³⁴Si in the d5/2–s1/2–d3/2 shell model with a Gaussian force, spin 0

³⁴Si is modelled as six protons outside an inert ²⁸O core, in the finite basis of the orbits 0d5/2, 1s1/2 and 0d3/2 at ε = 0, 3.5 and 6 MeV. They interact only through the force v exp(−r₁₂²/(0.8 b)²), for oscillator orbitals of length b, with v = −32 MeV in spin singlets and 16 MeV in triplets. Bound E, the lowest of the 14 levels with spin I = 0.

Bounds are rounded outwards (lower ones down, upper ones up). Gaps come from the printed numbers, and each set of other percentages is rounded to sum to 100%, counting any unlisted rest.

Diagonal elements of the interaction V, in MeV:
d5/2–d5/2, J = 0, 2, 4: −1.64, −0.29, −0.10
d5/2–s1/2, J = 2, 3: −0.70, 0.34
d5/2–d3/2, J = 1…4: 0.58, 0.07, 0.25, −1.15
s1/2–s1/2, J = 0: −1.65
s1/2–d3/2, J = 1, 2: 0.34, −0.35
d3/2–d3/2, J = 0, 2: −0.90, −0.14
Between J = 0 pairs in d5/2, s1/2, d3/2, V ≈ [−1.64, −0.61, −1.81; −0.61, −1.65, −0.49; −1.81, −0.49, −0.90].

Average over all determinants of (d5/2)⁶. Pair counts times means of the unrounded V are 15·(−0.268) for d5/2–d5/2. With Σε = 0, this centroid, taken without regard to spin, is −4.02.

H is the sum over 15 pairs of V + (ε₁ + ε₂)/5, whose lowest eigenvalues are at least −2.699 (J = 0), −1.230 (J = 2), −0.724 (J = 4) and −0.029 (J = 0). So E ≥ 15·(−2.699) ≥ −40.49. By Yang's bound one pair state holds at most 6·8/(2·12) = 2 pairs, so filling the multiplets gives E ≥ 2·(−2.699) + 10·(−1.230) + 3·(−0.724) ≥ −19.87.

Minimizing ⟨H⟩ over two-body density matrices that obey necessary conditions gives a lower bound. Coupled to good angular momentum, the matrix has 30 entries, with ⟨I²⟩ = 0. D, Q and G require ⟨O†O⟩ ≥ 0 for O = aa, a†a† and a†a, and T1 and T2 require ⟨O†O + OO†⟩ ≥ 0 for a†a†a† and a†a†a, in blocks labelled by the rank of O. Where a row's optimum clearly violates a block not yet imposed, one is named.
conditions | blocks, largest size | E ≥ | gap | violated eigenvalue | time
D | 5, 5 | −23.5731 | 551% | G(1): −2.0 | 10 ms
DQ | 10, 5 | −22.2180 | 512% | G(1): −2.0 | 20 ms
DG | 11, 8 | −4.7013 | 4.1% | T2(7/2): −0.018 | 50 ms
DQG | 16, 8 | −4.6994 | 4.0% | T2(7/2): −0.018 | 50 ms
+T1 | 22, 10 | −4.5808 | 0.56% | T2(5/2): −0.0028 | 70 ms
+T2 | 29, 32 | −4.5631 | 0.046% | – | 0.2 s
From above, seniority 0 (6 states, 2 ms) gives −4.4298 and diagonalization (142 states, 10 ms) gives −4.5615. So −4.5631 ≤ E ≤ −4.5615 MeV, with the lower bound from the +T2 row, whose own certificate isn't printed. Gaps to that upper bound are shares of 3.45 MeV, the depth of V's lowest eigenvalue.

In the trial state, the DQG certificate's squares make up its gap of 0.1379 MeV (G 48%, Q 27%, D 25%). Of its 6 G blocks, these matter most. Listed, from unrounded values, are the lowest eigenvalue at the DQ optimum, the MeV lost if the block is dropped, its squares' value in the trial state, and the main transitions in its leading square (where that is well determined).
block | eigenvalue | loss | value | transitions
(1) | −2.00 | 3.0 | 0.02 | –
(2) | −1.17 | 0.067 | 0.03 | 82% d3/2→d5/2, 15% s1/2→d5/2
(3) | −1.17 | 0.0068 | 0.02 | 46% d5/2→d5/2, 25% d3/2→d5/2, 18% d3/2→d3/2

The orbits' occupations (uncertified), and the number of pairs in the fullest J = 0 state:
optimum | d5/2 | s1/2 | d3/2 | pairs
DQ | 3.00 | 1.00 | 2.00 | 8.10
DQG | 5.87 | 0.04 | 0.09 | 1.06
+T1 | 5.88 | 0.04 | 0.08 | 1.05
+T2 | 5.89 | 0.03 | 0.08 | 1.05
seniority 0 | 5.90 | 0.03 | 0.07 | 1.06
diagonalization | 5.89 | 0.03 | 0.08 | 1.05

With ⟨H⟩ ≤ −4.56 added, the last rung proves that the lowest state has, on average, 5.87 to 5.91 nucleons in d5/2, 0.02 to 0.05 in s1/2 and 0.06 to 0.10 in d3/2. So d5/2 holds at least 0.09 fewer than the 6 of simple filling.